How small can Lr⁶⁶⁺ be?

Lr⁶⁶⁺ (rubidium-like lawrencium) has 37 electrons and a fixed nucleus, with H = Σᵢ(−½∇ᵢ² − 103/rᵢ) + W (continuum, nonrelativistic, atomic units), where W sums 1/rᵢⱼ over 666 pairs. What do bounds on energies prove about ⟨Σrᵢ⟩, ⟨Σrᵢ²⟩ and ⟨Σ1/rᵢ²⟩ in an exact ground state, of energy E?

Bounds are rounded outwards (lower ones down, upper ones up), as are the two percentages that pin ⟨Σ1/rᵢ²⟩. The gap and percentages come from the printed numbers.

The Hartree–Fock determinant [Kr] 4d ²D gives E ≤ −29811. So for an observable A and any number t, a lower bound L on H + tA gives, in the ground state, t⟨A⟩ ≥ L − E ≥ L + 29811. Smearing the 37 electrons to Gaussians of width s lowers their repulsion, and their difference from a screening charge (charges q shaped like exp(−r²/a²)) has a positive Coulomb energy. Dropping that square gives Onsager's inequality W ≥ Σᵢu(rᵢ) − D, with u(r) = maxₛ[Σq erf(r/√(a² + s²))/r − 1/(√(2π)s)] and D = ΣΣqq′/√(π(a² + a′²)). That leaves independent electrons, whose lowest levels we add up. At t = 0, (q, a) = (1.6, 0.014), (5.5, 0.038), (17.5, 0.1), (12.4, 0.24) gives D ≤ 4792.80 (the unrounded sum of self-energies near 72.9, 318, 1222, 256 and cross terms near 245, 313, 93.1, 1015, 317, 942). At a few radii, with one term for each Gaussian and the smeared electron's self-energy last, adding the terms as rounded:

r | best s | u(r) | screened charge 103 − ru
0.01 | 0.010 | 94 + 155 + 196 + 58 − 40 = 463 | 98.4
0.02 | 0.013 | 69 + 143 + 193 + 58 − 31 = 432 | 94.4
0.05 | 0.022 | 31.8 + 98.2 + 178.6 + 57.2 − 18.1 = 347.7 | 85.6
0.1 | 0.036 | 16.0 + 54.6 + 142.9 + 54.6 − 11.1 = 257.0 | 77.3
0.2 | 0.069 | 8.0 + 27.5 + 85.8 + 46.0 − 5.8 = 161.5 | 70.7
0.5 | 0.20 | 3.20 + 10.99 + 34.95 + 24.21 − 1.99 = 71.36 | 67.3

Lower bounds on the filled levels of −½∇² − 103/r + u are 1s² −4856.48, 2s² −993.09, 2p⁶ −971.58, 3s² −365.77, 3p⁶ −355.22, 3d¹⁰ −335.48, 4s² −183.20, 4p⁶ −178.23, 4d −169.32, so E ≥ −25351.38 − 4792.80 ≥ −30145. That gap, 334 or 1.1% of the upper bound's size, gets divided by t, so t can't be small, while a large t distorts the atom.

The virial theorem puts the kinetic energy at T ≤ 30145. Hardy's inequality gives ⟨Σ1/rᵢ²⟩ ≤ 8T ≤ 241160. Filling oscillator shells, 2 × 1.5 + 6 × 2.5 + 12 × 3.5 + 17 × 4.5 = 136.5, gives ⟨Σrᵢ²⟩ ≥ 136.5²/2T ≥ 0.30. Filling hydrogenic ones gives ⟨Σ1/rᵢ⟩ ≤ 2√((2/2 + 8/8 + 18/18 + 9/32)T) ≤ 630, so ⟨Σrᵢ⟩ ≥ 37²/630 ≥ 2.17. Adding tA to the one-electron potential, and refitting the screening, gives, around the best t:

A | t | L | ⟨A⟩
Σ1/rᵢ² | −0.015 | −31050 | ≤ 82600
Σ1/rᵢ² | −0.03 | −32095 | ≤ 76134
Σ1/rᵢ² | −0.07 | −36039 | ≤ 88972
Σ1/rᵢ² | 0.02 | −29102 | ≥ 35450
Σ1/rᵢ² | 0.05 | −27793 | ≥ 40360
Σ1/rᵢ² | 0.1 | −26066 | ≥ 37450
Σrᵢ | 300 | −28637 | ≥ 3.91
Σrᵢ | 700 | −26831 | ≥ 4.25
Σrᵢ | 1500 | −23628 | ≥ 4.12
Σrᵢ² | 700 | −29439 | ≥ 0.53
Σrᵢ² | 1500 | −28827 | ≥ 0.65
Σrᵢ² | 3000 | −27900 | ≥ 0.63

With the term 1500r², (q, a) = (1.6, 0.014), (5.1, 0.038), (16.8, 0.1), (13.5, 0.16) gives D ≤ 5338.42 and, per electron, the lower bounds 1s² −4838.12, 2s² −967.28, 2p⁶ −947.56, 3s² −317.08, 3p⁶ −309.39, 3d¹⁰ −295.97, 4f⁹ −82.37, so H + tA ≥ −23487.69 − 5338.42 ≥ −28827. Hence ⟨Σrᵢ²⟩ ≥ (−28827 + 29811)/1500 ≥ 0.65. Compared with t = 0, this filling has 9 more in 4f, with 2 fewer in 4s, 6 fewer in 4p and 1 fewer in 4d.

With the term 700r, (q, a) = (1.6, 0.014), (5.2, 0.037), (16.1, 0.098), (14.1, 0.15) gives D ≤ 5515.32 and, per electron, the lower bounds 1s² −4816.05, 2s² −924.15, 2p⁶ −908.54, 3s² −249.56, 3p⁶ −244.01, 3d¹⁰ −235.17, 4f⁹ −7.65, so H + tA ≥ −21315.37 − 5515.32 ≥ −26831. Hence ⟨Σrᵢ⟩ ≥ (−26831 + 29811)/700 ≥ 4.25.

The term −0.03/r² lowers the effective l of s states to √(¼ − 0.06) − ½ = −0.064. Then (q, a) = (1.7, 0.013), (5.6, 0.037), (17.1, 0.099), (12.5, 0.23) gives D ≤ 4907.35 and, per electron, the lower bounds 1s² −5588.48, 2s² −1070.09, 2p⁶ −990.75, 3s² −384.26, 3p⁶ −359.54, 3d¹⁰ −337.15, 4s² −189.83, 4p⁶ −179.84, 4d −169.97, so H + tA ≥ −27187.57 − 4907.35 ≥ −32095. Hence ⟨Σ1/rᵢ²⟩ ≤ (−32095 + 29811)/(−0.03) ≤ 76134.

For comparison, per electron in the determinant's (not canonical) orbitals:

subshell | ⟨1/r²⟩ | ⟨r⟩ | ⟨r²⟩
1s | 21025 | 0.0147 | 0.000287
2s | 2414 | 0.0610 | 0.00436
2p | 806 | 0.0514 | 0.00319
3s | 602 | 0.148 | 0.0248
3p | 201 | 0.140 | 0.0224
3d | 117 | 0.120 | 0.0167
4s | 213 | 0.283 | 0.0900
4p | 71.0 | 0.278 | 0.0874
4d | 41.3 | 0.264 | 0.0796
sum over all 37 | 56187 | 5.29 | 1.16

So ⟨Σ1/rᵢ²⟩, of which 1s supplies 75%, is pinned between 71% and 136% of the determinant's value. The bound on ⟨Σrᵢ⟩ reaches 80% (from T alone, 41%), and that on ⟨Σrᵢ²⟩, of which 4p supplies 45%, reaches 56% (from T alone, 26%). Neither gets an upper bound, since for t < 0 the energy is unbounded below.